Order of two Bloch levels at k = (1/2, 1/2, 0) in a base-centred orthorhombic lattice with space group Ccc2

A particle in the infinite continuum has H = −∇² + V, with

V = 0.4 C₁ − 0.6 C₂ + 0.4 C₃
C₁ = sin 2z
C₂ = cos x cos y
C₃ = sin x sin y sin z

The coordinates are the phases bᵢ·r of the conventional cell's reciprocal basis, so ∇² = ∂x² + 1.5∂y² + 0.5∂z², with energies in units of ħ²b₁²/2m. Reciprocal vectors G = (h, j, l) have integer entries with h + j even, and |G|² = h² + 1.5j² + 0.5l².

At Bloch vector k = (1/2, 1/2, 0), sector A is odd under (x, y, z) → (−x, −y, z). Sector B is even under (−x, −y, z). Bound their lowest levels, E_A and E_B, and Δ = E_B − E_A.

Bounds are rounded outwards (lower ones down, upper ones up), and each term in a sum's upper bound is rounded up. Percentages, and bounds on Δ for this V, come from the printed numbers.

Term by term V ≥ −(0.4×1 + 0.6×1 + 0.4×1) = −1.4, and subdividing the cell proves V ≥ v = −1.01.

Sector A has symmetrized waves of kinetic energy 0.625, 1.125, 1.125, …, of which nine are needed.

function | kinetic energy t | mean square
f₁ = sin(x/2 + y/2) | 0.625 | 1/2
f₂ = sin(x/2 + y/2) sin z | 1.125 | 1/4
f₃ = sin(3x/2 − y/2) | 2.625 | 1/2
f₄ = sin(x/2 + y/2) sin 2z | 2.625 | 1/4
f₅ = sin(3x/2 − y/2) sin z | 3.125 | 1/4
f₆ = sin(x/2 − 3y/2) | 3.625 | 1/2
f₇ = sin(x/2 − 3y/2) sin z | 4.125 | 1/4
f₈ = sin(3x/2 + 3y/2) | 5.625 | 1/2
f₉ = sin(3x/2 + 3y/2) sin z | 6.125 | 1/4

C₁f₁ = f₄
C₂f₁ = −(1/4) f₁ + (1/4) f₃ − (1/4) f₆ + (1/4) f₈
C₃f₁ = (1/4) f₂ + (1/4) f₅ − (1/4) f₇ − (1/4) f₉
Vf₁ = 0.15 f₁ + 0.1 f₂ − 0.15 f₃ + 0.4 f₄ + 0.1 f₅ + 0.15 f₆ − 0.1 f₇ − 0.15 f₈ − 0.1 f₉

So f₁ has energy θ = 0.625 + 0.15 = 0.775, and squared couplings (after normalization) w₂ = 0.1²/2 = 0.005, w₃ = 0.15² = 0.0225, w₄ = 0.4²/2 = 0.08, w₅ = 0.1²/2 = 0.005, w₆ = 0.15² = 0.0225, w₇ = 0.1²/2 = 0.005, w₈ = 0.15² = 0.0225 and w₉ = 0.1²/2 = 0.005. Orthogonal to f₁, H ≥ t + v ≥ 1.125 − 1.01 = 0.115. By the Schur complement, any E below 0.115 with Σ w/(t + v − E) ≤ θ − E is a lower bound. At E = 0.1 the sum is 0.005/0.015 + 0.1025/1.515 + 0.005/2.015 + 0.0225/2.515 + 0.005/3.015 + 0.0225/4.515 + 0.005/5.015 ≤ 0.334 + 0.068 + 0.003 + 0.009 + 0.002 + 0.005 + 0.001 = 0.422, and θ − E = 0.675, so E_A ≥ 0.1. Temple's inequality gives nothing from f₁, since 0.115, the bound on the sector's second level, doesn't exceed θ. V averages 0.15 in f₄, so f₁ + u f₄ has energy (0.775 + 0.4 u + 1.3875 u²)/(1 + 0.5 u²), and u = −0.2 gives E_A ≤ 0.74.

Sector B starts at t = 0.625, 1.125, 1.125, …, of which nine are needed.

function | t | mean square
g₁ = cos(x/2 + y/2) | 0.625 | 1/2
g₂ = cos(x/2 + y/2) sin z | 1.125 | 1/4
g₃ = cos(3x/2 − y/2) | 2.625 | 1/2
g₄ = cos(x/2 + y/2) sin 2z | 2.625 | 1/4
g₅ = cos(3x/2 − y/2) sin z | 3.125 | 1/4
g₆ = cos(x/2 − 3y/2) | 3.625 | 1/2
g₇ = cos(x/2 − 3y/2) sin z | 4.125 | 1/4
g₈ = cos(3x/2 + 3y/2) | 5.625 | 1/2
g₉ = cos(3x/2 + 3y/2) sin z | 6.125 | 1/4

C₁g₁ = g₄
C₂g₁ = (1/4) g₁ + (1/4) g₃ + (1/4) g₆ + (1/4) g₈
C₃g₁ = −(1/4) g₂ + (1/4) g₅ + (1/4) g₇ − (1/4) g₉
Vg₁ = −0.15 g₁ − 0.1 g₂ − 0.15 g₃ + 0.4 g₄ + 0.1 g₅ − 0.15 g₆ + 0.1 g₇ − 0.15 g₈ − 0.1 g₉

Here θ = 0.625 − 0.15 = 0.475, and w₂ = 0.1²/2 = 0.005, w₃ = 0.15² = 0.0225, w₄ = 0.4²/2 = 0.08, w₅ = 0.1²/2 = 0.005, w₆ = 0.15² = 0.0225, w₇ = 0.1²/2 = 0.005, w₈ = 0.15² = 0.0225 and w₉ = 0.1²/2 = 0.005. E must stay below 1.125 − 1.01 = 0.115. At E = 0.09 the sum is 0.005/0.025 + 0.1025/1.525 + 0.005/2.025 + 0.0225/2.525 + 0.005/3.025 + 0.0225/4.525 + 0.005/5.025 ≤ 0.200 + 0.068 + 0.003 + 0.009 + 0.002 + 0.005 + 0.001 = 0.288, and θ − E = 0.385, so E_B ≥ 0.09. Temple fails, as 0.115 ≤ θ. V averages −0.15 in g₄, so g₁ + u g₄ has energy (0.475 + 0.4 u + 1.2375 u²)/(1 + 0.5 u²), and u = −0.2 gives E_B ≤ 0.44.

So far −0.65 ≤ Δ ≤ 0.34, which leaves the order open. Now let P project on a sector's n functions of least kinetic energy, listed above or not. Ritz's upper bound ignores the rest. Schur's lower bound keeps the couplings to them, but lowers V to −1.01 among them. Aronszajn's lowers W = V + 1.01 ≥ 0 to WP(PWP)⁻¹PW, and also bounds the second level, which Temple's inequality needs.

sector | n | Ritz (upper) | Schur | Aronszajn | Temple | (upper − best lower)/splitting | time
A | 1 | 0.78 | 0.10 | 0.11 | no bound | 230% | 5 ms
A | 3 | 0.77 | 0.62 | 0.64 | 0.13 | 45% | 4 ms
A | 8 | 0.708 | 0.685 | 0.686 | 0.536 | 7.6% | 5 ms
A | 18 | 0.69268 | 0.69185 | 0.69186 | 0.68000 | 0.28% | 6 ms
A | 41 | 0.692012 | 0.691988 | 0.691988 | 0.691342 | 0.0082% | 9 ms
A | 93 | 0.69199049 | 0.69199042 | 0.69199042 | 0.69198734 | 2.4×10⁻⁵% | 20 ms
B | 1 | 0.48 | 0.09 | 0.10 | no bound | 131% | 4 ms
B | 3 | 0.464 | 0.365 | 0.375 | −0.120 | 31% | 4 ms
B | 8 | 0.416 | 0.396 | 0.397 | 0.227 | 6.5% | 5 ms
B | 18 | 0.4027 | 0.4005 | 0.4006 | 0.3715 | 0.72% | 6 ms
B | 41 | 0.400916 | 0.400900 | 0.400900 | 0.400422 | 0.0055% | 8 ms
B | 93 | 0.40090153 | 0.40090146 | 0.40090146 | 0.40089826 | 2.4×10⁻⁵% | 20 ms

Hence −0.29108903 ≤ Δ ≤ −0.29108889, and B is lower. Among all the levels at this k (uncertified), E_A is band 2 and E_B is band 1.

First-order perturbation theory gives Δ = −0.3. Second order gives 0.775 − 0.005/0.5 − 0.1025/2 − 0.005/2.5 − 0.0225/3 − 0.005/3.5 − 0.0225/5 − 0.005/5.5 ≈ 0.6974 for A, which is provably too high, by about 1.9% of |Δ|. For B it gives 0.475 − 0.005/0.5 − 0.1025/2 − 0.005/2.5 − 0.0225/3 − 0.005/3.5 − 0.0225/5 − 0.005/5.5 ≈ 0.3974, which is provably too low, by about 1.2% of |Δ|.

With λV in place of V, second order predicts Δ ≈ −0.3 λ.

λ | predicted | certified Δ
−1 | 0.300 | [0.291, 0.292]
0.25 | −0.0750 | [−0.0749, −0.0748]
0.5 | −0.150 | [−0.149, −0.148]
1 | −0.300 | [−0.292, −0.291]
2 | −0.600 | [−0.530, −0.529]
4 | −1.20 | [−0.870, −0.869]